Three proposed lower bounds for masses 2, 1 and ∞ and charges −1, −1/2 and 5

In the 3D continuum (ħ = 1), three particles with masses 2, 1 and ∞ and charges −1, −1/2 and 5 have
H = p₁²/4 + p₂²/2 + 1/(2r₁₂) − 5/r₁₃ − 5/(2r₂₃).
E is the bottom of the spectrum, with particle 3 fixed.
Test these claims.
(a) Particle 1 has at least −25, and screens particle 2's attraction from 5/2 to 2, so E ≥ −25 − 1·2²/2.
(b) The state exp(−10r₁₃ − 5r₂₃/2) minimizes the rest of H, and any change to it costs energy, so adding its repulsion gives E ≥ −225/8 + (1/2)·2.32.
(c) 1/r₁₂ ≥ 1/(r₁₃ + r₂₃) ≥ (1/r₁₃ + 1/r₂₃)/4 lowers both attractions by 1/8, so E ≥ −2·(39/8)²/2 − (19/8)²/2.

Final and intermediate bounds are rounded outwards (lower ones down, upper ones up), with their coefficients rounded in the safe direction. The gap comes from the printed bounds.

1. A trial state. Any state's mean energy bounds E from above. Put r₁₂ = x + y, r₁₃ = x + z, r₂₃ = y + z, with volume r₁₂r₁₃r₂₃ dx dy dz. For the weight exp(−αx − βy − γz), let Π = αβγ. In units of 1/Π³, the overlap (the integral of 1) is 2(α + β + γ)(αβ + αγ + βγ) − 4Π, and the integral of 1/r₁₂ is 2α²β² + (α + β + γ)Π. By parts, ψ = e^(−F) has ⟨p²⟩ = ⟨∇²F⟩/2. Take ψ = exp(−7r₁₃ − 3r₂₃/2).
ψ² has (α, β, γ) = (14, 3, 17), Π = 714 and overlap 2·34·331 − 4·714 = 19652. 1/r₁₂ gives 2·42² + 24276 = 27804, 1/r₁₃ gives 2·238² + 24276 = 137564 and 1/r₂₃ gives 2·51² + 24276 = 29478.
Then p₁² gives 7·137564 = 962948 and p₂² gives (3/2)·29478 = 44217. The kinetic energy is (1/4)·962948 + (1/2)·44217 = 525691/2 and the net attraction is −(1/2)·27804 + 5·137564 + (5/2)·29478 = 747613.
Multiplying the exponents by λ gives ⟨H⟩ ≤ 13.375λ² − 38.0425λ. At λ ≈ 1.422, E ≤ −38.0425²/(4·13.375) ≤ −27.051.

2. A bound that holds. Without 1/(2r₁₂) the ground state is exp(−10r₁₃ − 5r₂₃/2), at −25 − 25/8 = −225/8, and the next level is 75/32 higher. The bare ground state has ⟨r₁₂⟩ = 3/20 + 3/5 − (3·10² + 7·10·(5/2) + 3·(5/2)²)/(2·(25/2)³) = 0.6236, so by Cauchy–Schwarz 1/(2r₁₂) is at least (1/2)/0.6236 times its projector. That lifts this one state and leaves the next level where it is.
E ≥ −225/8 + min((1/2)/0.6236, 75/32) ≥ −27.324.

3. The claims.
(a) comes to −27, and is false: the trial state lies at least 0.051 below it. By Newton's theorem 1/(2r₂₃) is the most that a spherical cloud can repel, so this is an upper bound.
(b) comes to −26.965, and is false: the trial state lies at least 0.086 below it. A small change costs only at second order, and lowers the repulsion at first order. First-order perturbation theory is an upper bound.
(c) comes to −26.586 (rounded down), and is false: the trial state lies at least 0.465 below it. The second inequality is reversed: at the radii 1/10 and 4/5 its sides are 1.11 and 2.81.

Result: −27.324 ≤ E ≤ −27.051. The gap is 1.0% of the trial state's total binding, 27.051.